The Ising ferromagnet in a field on a two-dimensional net with coordination 4 and 6, from its Lee–Yang zeros

The infinite net has sites A, B and C in each cell (r₁,r₂). The bonds are A–B, A–B(−1,0), A–B(−1,−1), A–C, A–C(0,−1), A–C(−1,−1), B–C and their translates, where a bare letter means cell 0. Relative to all spins up, each bond of unlike spins has weight u = e^(−2βJ) = 3/5, and each down spin z = e^(−2βh) = 2/3. Bound p = lim (ln Z)/N per site.

Bounds are rounded outwards (lower ones down, upper ones up), and the table's gaps come from the printed numbers.

By Lee and Yang all zeros lie at z = e^(iθ), so p is the mean of g(x) = ½ ln(1/9 + (2/3)x) over x = 2 − 2cos θ in [0, 4], and g's derivatives alternate in sign. The cluster expansion p = Σ bₖzᵏ gives cₖ = ⟨cos kθ⟩ = −k bₖ, and then ⟨x⟩ = 2 − 2c₁, ⟨x²⟩ = 6 − 8c₁ + 2c₂, and so on.

A cell has two sites of coordination 4 and one site of coordination 6, seven bonds, two triangles and three four-rings. Expanding the density of down spins on Weitz's tree of self-avoiding walks gives, per cell of three sites:
3b₁ = 2u⁴ + u⁶, so c₁ ≈ −0.1020
3b₂ = u⁶ + 4u⁸ − 6u¹⁰ − (1/2)u¹², so c₂ ≈ −0.05098
3b₃ = 2u⁸ + 13u¹⁰ − (100/3)u¹² + 7u¹⁴ + 12u¹⁶ + (1/3)u¹⁸, so c₃ ≈ −0.04854
3b₄ = 9u¹⁰ + (31/2)u¹² − 85u¹⁴ − 14u¹⁶ + 176u¹⁸ − 82u²⁰ − 20u²² − (1/4)u²⁴, so c₄ ≈ −0.04295
3b₅ = u¹⁰ + 26u¹² + 5u¹⁴ − 176u¹⁶ − 330u¹⁸ + (7352/5)u²⁰ − 1089u²² − 250u²⁴ + 313u²⁶ + 30u²⁸ + (1/5)u³⁰, so c₅ ≈ −0.03698
3b₆ = 6u¹² + 80u¹⁴ − 47u¹⁶ − (2045/3)u¹⁸ − (1789/2)u²⁰ + 6670u²² − (16853/3)u²⁴ − 5053u²⁶ + (15157/2)u²⁸ − 1151u³⁰ − 848u³² − 42u³⁴ − (1/6)u³⁶, so c₆ ≈ −0.03489
The next cₖ are about −0.0327, −0.0303, −0.0282.

For k = 0, 1, …, the moments mₖ = ⟨xᵏ⟩ begin 1, 34436/15625, then about 6.71365, 22.5439, 79.2544, 286.168. The means of (4 − x)xᵏ begin 28064/15625, then about 2.10196, 4.31074, 10.9210, 30.8497. These means, and the rules and series below, use the unrounded cₖ.

A Gauss, Radau or Lobatto rule replaces the spectrum by a few weighted nodes with the same moments up to order K, fixing none, one or both ends of x's range as nodes. The others are the roots of a polynomial that is orthogonal under the weight which vanishes at those ends. The rule integrates a Hermite interpolant of g, whose remainder has one sign, so rules with a node at 0 give lower bounds and the others upper bounds.
K = 1: Lobatto gives 0.4490 g(0) + 0.5510 g(4) ≈ −0.493 + 0.281, so p ≥ −0.212.
   Gauss gives g(2.204), so p ≤ 0.229.
K = 2: Radau gives 0.2765 g(0) + 0.7235 g(3.046) ≈ −0.3038 + 0.2755, so p ≥ −0.029.
   Radau gives 0.63473 g(1.1703) + 0.3653 g(4) ≈ −0.0365 + 0.1866, so p ≤ 0.151.
K = 3: Lobatto gives 0.1928 g(0) + 0.5258 g(2.051) + 0.2814 g(4) ≈ −0.2118 + 0.1028 + 0.1437, so p ≥ 0.034.
   Gauss, from the roots of x² − 4.1733x + 2.4840, gives 0.4571 g(0.7191) + 0.5429 g(3.454) ≈ −0.120 + 0.239, so p ≤ 0.119.
K = 4: Radau, from the roots of x² − 5.0565x + 5.1743, gives 0.14378 g(0) + 0.41037 g(1.425) + 0.44585 g(3.632) ≈ −0.158 + 0.012 + 0.207, so p ≥ 0.061.
   Radau, from the roots of x² − 3.1749x + 1.3155, gives 0.3531 g(0.4900) + 0.4233 g(2.685) + 0.2236 g(4) ≈ −0.1458 + 0.1360 + 0.1142, so p ≤ 0.105.

Gaps are relative to the last row's midpoint, p ≈ 0.0880.
K | p ≥ | p ≤ | gap/p
5 | 0.073 | 0.098 | 28%
6 | 0.080 | 0.094 | 16%
7 | 0.0837 | 0.0911 | 8.4%
8 | 0.0856 | 0.0900 | 5.0%
9 | 0.0867 | 0.0893 | 3.0%
These rules and 9 exact moments took 2 s. Up to K = 2 the lower rules don't beat the trivial p ≥ 0. The cluster expansion begins with about 0.067968 + 0.011329 + 0.0047944 + 0.0021210 ≈ 0.08621. Over a range of z, until the bounds grow wide, K = 8 gives:
z | p ≥ | p ≤
1/10 | 0.010467 | 0.010468
1/4 | 0.027384 | 0.027386
1/2 | 0.06022 | 0.06058
2/3 | 0.0856 | 0.0900
3/4 | 0.097 | 0.110

The magnetization is M = ⟨(5/9)/(1/9 + (2/3)x)⟩. That function's derivatives have the opposite signs, so the K = 9 rules swap sides and give 0.730 ≤ M ≤ 0.778. Using only |cₖ| ≤ 1 beyond order 9 would leave a gap of 0.0090 in p, 3.5 times the one in the row K = 9.